Two biased qubits with XX coupling, and one mode with anisotropic coupling

With Pauli matrices X, Y, Z and an untruncated oscillator a, in units of a's quantum,
H = 0.25(X₁ + X₂) + 1.5(Z₁ + Z₂) − 0.5X₁X₂ + a†a + [(0.6X₁ − 0.3iY₁)a† + h.c.].
Bound the ground energy E from below, by sums of squares and by constraints on the ground state's moments.

Bounds are rounded outwards (lower ones down, upper ones up). Gaps and percentages come from the printed numbers, unless stated otherwise.

H is real. A Ritz state with up to 6 quanta gives E ≤ −3.15119998, which is S ≈ 0.0534 below the uncoupled level at −3.0978. Dropping the square A†A with A = 0.6X₁ − 0.3iY₁ + a leaves −0.45 + 0.25(X₁ + X₂) + 1.14Z₁ + 1.5Z₂ − 0.5X₁X₂, so E ≥ −3.2045, a gap of 1.0 S.

Any other squares A†A may be dropped too, if what remains acts on the qubits alone. Letting A combine a, a† and qubit operators of the same symmetry gives −3.15208, closing 98% of that gap. Further terms in A, the best pair first, with the runners-up in brackets:
X₁a and X₁a†: −3.151284, 99.8% closed (in their place, the pair with X₁Z₂a would reach about −3.151371 and that with Z₁Z₂a −3.151653).

Pruned and rounded, such a certificate is H = R + Σ Qᵢⱼvᵢ†vⱼ, with Q positive semidefinite and given by its lower triangle:
v = (1, X₁, iY₁, Z₁, iY₁X₂, Y₁Y₂, a, X₁a, X₁a†),
Q = [0.779; 0.078, 0.016; 0.091, 0.017, 0.021; 0.69, 0.076, 0.089, 0.62; 0.074, 0.014, 0.016, 0.072, 0.014; 0.172, 0.026, 0.03, 0.161, 0.025, 0.05; 0, 0, 0, 0, 0, 0, 0.001; 0.509, −0.015, −0.018, 0.386, −0.014, 0.028, 0, 0.982; 0.091, 0.015, 0.018, 0.086, 0.014, 0.028, 0, 0, 0.017].
Expanding reproduces H's terms with oscillators, here up to adjoints:
X₁a: 0.509 + 0.091 = 0.6
iY₁a: 0.386 − 0.086 = 0.3
a†a: 0.001 + 0.982 + 0.017 = 1
a: −0.015 + 0.015 = 0
Z₁a: 0.018 − 0.018 = 0
Z₁X₂a: 0.014 − 0.014 = 0
iZ₁Y₂a: −0.028 + 0.028 = 0
What remains is R = −1.517 − 0.084X₁ + 0.154Z₁ + 0.218X₂ + 1.45Z₂ − 0.644X₁X₂ − 0.344Y₁Y₂ + 0.028Z₁X₂, whose lowest eigenvalue gives E ≥ −3.161. This short version closes 82% of the first gap.

Allowing every A that is linear in the oscillator is the same as minimizing ⟨H⟩ over moments of degree 2 with all ⟨A†A⟩ ≥ 0, and gives −3.151239. An eigenstate also has ⟨[H, O]⟩ = 0, which that optimum violates. Of the most violated cases, these four gain most, with shares from unrounded bounds:
[H, iY₂a²] = −1.2iX₁Y₂a − 0.6Y₁Y₂a + 3X₂a² − 2iY₂a² − 0.5Z₂a² + X₁Z₂a² has the mean 0.0024. Imposed alone, it closes 6.4% of what is left.
[H, X₂a²] = −1.2X₁X₂a + 0.6iY₁X₂a − 2X₂a² + 3iY₂a² has the mean −0.0024. Imposed alone, it closes 5.8% of what is left.
[H, Z₂a²] = −1.2X₁Z₂a + 0.6iY₁Z₂a − 0.5iY₂a² − 2Z₂a² + iX₁Y₂a² has the mean 0.0014. Imposed alone, it closes 1.2% of what is left.
[H, iY₂a†a] = 0.6i(X₁Y₂a − X₁Y₂a†) − 0.3(Y₁Y₂a + Y₁Y₂a†) + 3X₂a†a − 0.5Z₂a†a + X₁Z₂a†a has the mean 4.0e-4. Imposed alone, it closes under 1% of what is left.
A ground state has ⟨O†[H, O]⟩ ≥ 0 as well, since O cannot lower its energy. One case limits the fourth moment:
O = a²: ⟨1.2X₁a†²a − 0.6iY₁a†²a + 2a†²a²⟩ ≤ 0.

In the table O runs over the products whose commutator fits the degree, and ⟨Oᵢ†[H, Oⱼ]⟩ is a positive matrix.
constraints | moments | lower bound | gap/S | time
degree 2: squares | 51 | −3.151239 | 7.3e-4 | 20 ms
and [H, O] | 51 | −3.1512097 | 1.8e-4 | 20 ms
and O†[H, O] | 51 | −3.15120007* | 1.7e-6 | 60 ms
degree 4: squares alone | 125 | −3.151239 | 7.3e-4 | 60 ms
and O†[H, O] for O = a² | 125 | −3.15120030 | 6.0e-6 | 50 ms
and [H, O] | 125 | −3.15120008 | 1.9e-6 | 60 ms
and O†[H, O] | 125 | −3.15120000* | 3.7e-7 | 0.2 s
*Proved, but the solver was too inaccurate to tell whether these constraints give more.
Squares of degree 4 alone gain nothing, as their quartic terms cannot cancel. The solver's residuals are bounded with the ground state's ‖aᵏψ‖ ≤ 0.9ᵏ, which follows from taking those powers for O. Maximizing ⟨H⟩ under the last row's constraints gives E ≤ −3.1511999 with no trial state.

With ⟨H⟩ held below the Ritz bound, the sixth row encloses these moments of the equal mixture of ground states:
moment | first row's optimum (uncertified) | proved
⟨X₁⟩ | −0.346 | [−0.3460, −0.3459]
⟨Z₁⟩ | −0.912 | [−0.9122, −0.9121]
⟨X₂⟩ | −0.259 | [−0.2587, −0.2586]
⟨Z₂⟩ | −0.952 | [−0.9525, −0.9524]
⟨X₁X₂⟩ | 0.233 | [0.2326, 0.2327]
⟨X₁a⟩ | −0.154 | [−0.1541, −0.1540]
⟨iY₁a⟩ | 0.071 | [0.0712, 0.0713]
⟨a²⟩ | 0.114 | [0.1137, 0.1138]
⟨a†a⟩ | 0.055 | [0.0553, 0.0554]